Casimir inequalities for a spin-½ Heisenberg strip with four sites, one triangle and one pendant spin per cell

Each cell n ∈ ℤ has spins aₙ, bₙ, cₙ and dₙ of length ½ (ħ = 1), and

H = Σₙ [2 (aₙ·bₙ + aₙ·cₙ + cₙ·aₙ₊₁) + bₙ·cₙ + cₙ·dₙ].

Bound the ground-state energy per cell, e, in exact rationals by adding angular momenta.

Bounds and percentage ranges are rounded outwards (lower ends down, upper ends up). The gap and percentages come from the printed bounds.

Averaged over n, let x = ⟨aₙ·bₙ⟩, y = ⟨aₙ·cₙ⟩, z = ⟨bₙ·cₙ⟩, u = ⟨cₙ·dₙ⟩ and v = ⟨cₙ·aₙ₊₁⟩, so that e = 2x + 2y + z + u + 2v. A block here is two groups of spins, with one coupling inside each and one between them. The pairs in a group of total length A add up to [A(A + 1) − Σs(s + 1)]/2, and groups of lengths A ≥ B have a scalar product in [−B(A + 1), AB]. A block's lowest level is a linear inequality on the means, and a linear program combines these.

Single bonds give x ≥ −3/4, y ≥ −3/4, z ≥ −3/4, u ≥ −3/4 and v ≥ −3/4, so e ≥ −3/2 − 3/2 − 3/4 − 3/4 − 3/2 = −6.

Blocks of three spins:
- (a₁ + b₁ + c₁)² ≥ 3/4 (spin ½ or more) puts its three pairs' sum at or above (3/4 − 3×3/4)/2, so x + y + z ≥ −3/4 (the last optimum had −9/4).
- a₂·(c₁ + b₂) ≥ −½×(1 + 1), so x + v ≥ −1 (was −3/2).
- c₁·(a₁ + d₁) ≥ −½×(1 + 1), so y + u ≥ −1 (was −3/2).
- c₁·(a₁ + a₂) ≥ −½×(1 + 1), so y + v ≥ −1 (was −3/2).
- c₁·(d₁ + a₂) ≥ −½×(1 + 1), so u + v ≥ −1 (was −3/2).
Then e = (x + y + z) + (x + v) + (1/2)(y + u) + (1/2)(y + v) + (1/2)(u + v) ≥ −3/4 − 1 − 1/2 − 1/2 − 1/2 = −13/4 = −3.25. An optimal point is x = −1/2, y = −1/2, z = 1/4, u = −1/2, v = −1/2.

Blocks of four spins:
- a₂·(c₁ + b₂ + c₂) ≥ −½×(3/2 + 1), so x + y + v ≥ −5/4 (was −3/2).
Then e = (x + y + z) + (x + y + v) + (u + v) ≥ −3/4 − 5/4 − 1 = −3. An optimal point is x = −1/4, y = −1/4, z = −1/4, u = −1/4, v = −3/4. Such blocks of five or six gain nothing in x, y, z, u and v alone.

All two-group blocks of up to six among seven consecutive spins (ordered a₁, b₁, c₁, d₁, a₂, …), with 24 unknowns, stay at −3.

From above, take products of blocks in which two groups at full length are coupled to their least total spin. The projection theorem gives the moments, and a bond between blocks has their product. Periods of 1 and 2 cells were searched.
- Single spins, repeated every cell: point a₁, d₁ up and b₁, c₁ down. Then x = −1/4, y = −1/4, z = 1/4, u = −1/4 and v = −1/4, so e ≤ −3/2 = −1.5.
- Pairs, repeated every cell: couple a₁ with b₁ to a singlet, so that ⟨a₁·b₁⟩ = −3/4; likewise c₁ with d₁. Then x = −3/4, y = 0, z = 0, u = −3/4 and v = 0, so e ≤ −9/4 = −2.25.
- Up to five spins, repeated every cell: couple c₁ + b₂ (spin 1) with d₁ + a₂ (spin 1) to a singlet, so that, for example, ⟨c₁·d₁⟩ = −1/2. Then x = −1/2, y = 0, z = 0, u = −1/2 and v = −1/2, so e ≤ −5/2 = −2.5.

Numerically, locally translation-invariant density matrices on 11 spins certify e ≥ −2.6731 (0.8 s for the best cluster tried), and a matrix-product state of bond dimension 32 certifies e ≤ −2.6697 (0.5 s). The gap between the rational bounds −3 and −5/2 is 0.500, about 19% of |e| ≈ 2.6697. By the numerical bounds, the rational lower bound's own error is 65 to 67% of that gap.

The matrix-product state has x = −0.593, y = −0.176, z = 0.114, u = −0.586 and v = −0.330 (uncertified). Its excess over −3 is the sum of each inequality's slack times its multiplier:

inequality | slack | multiplier | product
x + y + z ≥ −3/4 | 0.095 | 1 | 0.095
x + y + v ≥ −5/4 | 0.151 | 1 | 0.151
u + v ≥ −1 | 0.084 | 1 | 0.084

These products, from the rounded means, add up to 0.330.

With coupling J on the x, y and v bonds, e = Jx + Jy + z + u + Jv. Other blocks then matter too:
- c₁·(b₁ + d₁) ≥ −½×(1 + 1), so z + u ≥ −1.

J | optimal x, y, z, u, v | e ≥
0 to 1 | −3/4, 1/4, −1/4, −3/4, −1/4 | −1 − (3/4)J
1 to 4 | −1/4, −1/4, −1/4, −1/4, −3/4 | −1/2 − (5/4)J